Both bounds from the moments of r₁₂: masses 5 and 1 with the repulsion 1/(4r)

In the 3D continuum, two particles around a fixed centre have, in scaled units,
H = p₁²/10 + p₂²/2 − 1/r₁ − 1/r₂ + V, with V = 1/(4r₁₂).
Bound the lowest energy E.

Final and intermediate bounds are rounded outwards (lower ones down, upper ones up), with their terms rounded in the safe direction and Δ down. Gaps come from the printed bounds.

1. The bare state. Without V the ground state is φ = exp(−5r₁ − r₂), at −3, and the next level is 3/8 higher. That alone gives E ≥ −3. Convolving the two clouds gives u = r₁₂ the density −(625u/1728 − 625u²/144)e^(−2u) + (625u/1728 + 125u²/144)e^(−10u), so
⟨1/u⟩ = 205/216, ⟨u⟩ = 3323/2160, ⟨u²⟩ = 3.12, ⟨u³⟩ = 28321/3600, ⟨u⁴⟩ = 23.736, ⟨u⁵⟩ ≈ 83.4148.

2. Lower bounds. For any f(u), write ⟨f⟩φ as fφ plus a part orthogonal to φ. A state's overlap with the first is limited by its ⟨V⟩, and with the second by its excitation energy, through Cauchy–Schwarz. So E ≥ −3 + Δ whenever 0 < Δ < 3/8 and ⟨f⟩²/Δ ≥ ⟨f²/V⟩ + Var f/(3/8 − Δ).
f = 1 is Bazley's choice: ⟨1/V⟩ ≤ 6.1538 allows Δ = 0.1625, so E ≥ −2.8375.
f = 1 − 0.19u: f² = 1 − 0.38u + 0.0361u², ⟨f⟩ ≥ 0.70769, ⟨f²/V⟩ ≤ 2.5473 and Var f ≤ 0.02720. As 0.70769²/0.1860 ≥ 2.5473 + 0.02720/(3/8 − 0.1860), E ≥ −2.814.
f = 1 − 0.3u + 0.03u²: f² = 1 − 0.6u + 0.15u² − 0.018u³ + 0.0009u⁴, ⟨f⟩ ≥ 0.63207, ⟨f²/V⟩ ≤ 1.9772 and Var f ≤ 0.02519. As 0.63207²/0.1891 ≥ 1.9772 + 0.02519/(3/8 − 0.1891), E ≥ −2.8109.

3. Upper bounds. The trial state g(u)φ lies ⟨0.6g′² + Vg²⟩/⟨g²⟩ above −3.
g = 1: E ≤ −3 + 0.23727 ≤ −2.7627.
g = 1 + 0.26u: g² = 1 + 0.52u + 0.0676u² and g′² = 0.0676, so E ≤ −3 + (0.04056 + 0.39327)/2.0108 ≤ −2.7842.
g = 1 + 0.2u + 0.02u²: g² = 1 + 0.4u + 0.08u² + 0.008u³ + 0.0004u⁴ and g′² = 0.04 + 0.016u + 0.0016u², so E ≤ −3 + (0.04177 + 0.37507)/1.9374 ≤ −2.7848.

Result: −2.8109 ≤ E ≤ −2.7848. Relative to the trial energy's rise above step 1, 0.2152, the gaps are 24.5% (constant f), 13.6% (linear f) and 12.1% (quadratic f). A large basis gives −2.7883 (uncertified), 0.0226 above the lower bound and 0.0035 below the upper.